Confinement by zero-point motion across flat valleys

(a) A particle in four dimensions has H = −∇² + V with V = 2x²y² + 2x²z² + y²z²/2 + y²u²/2 (ħ²/2m = 1). E₀ is its lowest energy. V vanishes along every axis. Show that the spectrum is discrete all the same, and enclose E₀.
(b) As in (a), with V = 2x²y² + 2x²z² + 2y²z² + y²u²/2.
(c) As in (a), with V = 2x²y² + 2x²z² + 18y²z² + y²u²/2.

Bounds are rounded outwards (lower ones down, upper ones up), and the constant 1.018 is rounded down. Percentage gaps come from the rounded numbers as printed.

(a) Split each term 2kx²y² of V into equal halves. One borrows a share s of y's kinetic energy, with −s∂²/∂y² + kx²y² ≥ √(sk)|x|, and the other borrows likewise from x. What is left separates, and −μ∂²/∂x² + g|x| ≥ 1.018(μg²)^(1/3) by the first zero of Ai′. That operator has a discrete spectrum, so H has too.

Let x lend 1/4, y lend 1/9, z lend 1/4 and u lend 25/36 to each term that contains it. Then
  x: μ = 1 − 2(1/4) = 1/2, g = √((1/9)·1) + √((1/4)·1) = 1/3 + 1/2 = 5/6, μg² = 25/72
  y: μ = 1 − 3(1/9) = 2/3, g = √((1/4)·1) + √((1/4)·(1/4)) + √((25/36)·(1/4)) = 1/2 + 1/4 + 5/12 = 7/6, μg² = 49/54
  z: μ = 1 − 2(1/4) = 1/2, g = √((1/4)·1) + √((1/9)·(1/4)) = 1/2 + 1/6 = 2/3, μg² = 2/9
  u: μ = 1 − (25/36) = 11/36, g = √((1/9)·(1/4)) = 1/6, μg² = 11/1296
so E₀ ≥ 1.018[(25/72)^(1/3) + (49/54)^(1/3) + (2/9)^(1/3) + (11/1296)^(1/3)] > 2.52.

Upper bound. Let ψ² be Gaussian with variances (α, β, δ, ε) and mean 0, so that its kinetic energy is 1/(4α) + 1/(4β) + 1/(4δ) + 1/(4ε). Here ⟨V⟩ = 2αβ + 2αδ + βδ/2 + βε/2. With α = 1/3, β = 1/3, δ = 2/3 and ε = 4/3, E₀ ≤ (3/4 + 3/4 + 3/8 + 3/16) + (2/9 + 4/9 + 1/9 + 2/9) = 49/16 < 3.07.

So 2.52 ≤ E₀ ≤ 3.07, a gap of 18% of the upper bound.

(b) Let x lend 1/4, y lend 9/64, z lend 1/4 and u lend 9/16 to each term that contains it. Then
  x: μ = 1 − 2(1/4) = 1/2, g = √((9/64)·1) + √((1/4)·1) = 3/8 + 1/2 = 7/8, μg² = 49/128
  y: μ = 1 − 3(9/64) = 37/64, g = √((1/4)·1) + √((1/4)·1) + √((9/16)·(1/4)) = 1/2 + 1/2 + 3/8 = 11/8, μg² = 4477/4096
  z: μ = 1 − 2(1/4) = 1/2, g = √((1/4)·1) + √((9/64)·1) = 1/2 + 3/8 = 7/8, μg² = 49/128
  u: μ = 1 − (9/16) = 7/16, g = √((9/64)·(1/4)) = 3/16, μg² = 63/4096
so E₀ ≥ 1.018[(49/128)^(1/3) + (4477/4096)^(1/3) + (49/128)^(1/3) + (63/4096)^(1/3)] > 2.78.

Upper bound. Here ⟨V⟩ = 2αβ + 2αδ + 2βδ + βε/2. With α = 1/3, β = 1/3, δ = 1/3 and ε = 4/3, E₀ ≤ (3/4 + 3/4 + 3/4 + 3/16) + (2/9 + 2/9 + 2/9 + 2/9) = 479/144 < 3.33.

So 2.78 ≤ E₀ ≤ 3.33, a gap of 17% of the upper bound.

(c) Let x lend 4/25, y lend 4/25, z lend 9/25 and u lend 9/25 to each term that contains it. Then
  x: μ = 1 − 2(4/25) = 17/25, g = √((4/25)·1) + √((9/25)·1) = 2/5 + 3/5 = 1, μg² = 17/25
  y: μ = 1 − 3(4/25) = 13/25, g = √((4/25)·1) + √((9/25)·9) + √((9/25)·(1/4)) = 2/5 + 9/5 + 3/10 = 5/2, μg² = 13/4
  z: μ = 1 − 2(9/25) = 7/25, g = √((4/25)·1) + √((4/25)·9) = 2/5 + 6/5 = 8/5, μg² = 448/625
  u: μ = 1 − (9/25) = 16/25, g = √((4/25)·(1/4)) = 1/5, μg² = 16/625
so E₀ ≥ 1.018[(17/25)^(1/3) + (13/4)^(1/3) + (448/625)^(1/3) + (16/625)^(1/3)] > 3.61.

Upper bound. Here ⟨V⟩ = 2αβ + 2αδ + 18βδ + βε/2. With α = 1/2, β = 1/4, δ = 1/4 and ε = 3/2, E₀ ≤ (1/2 + 1 + 1 + 1/6) + (1/4 + 1/4 + 9/8 + 3/16) = 215/48 < 4.48.

So 3.61 ≤ E₀ ≤ 4.48, a gap of 19% of the upper bound.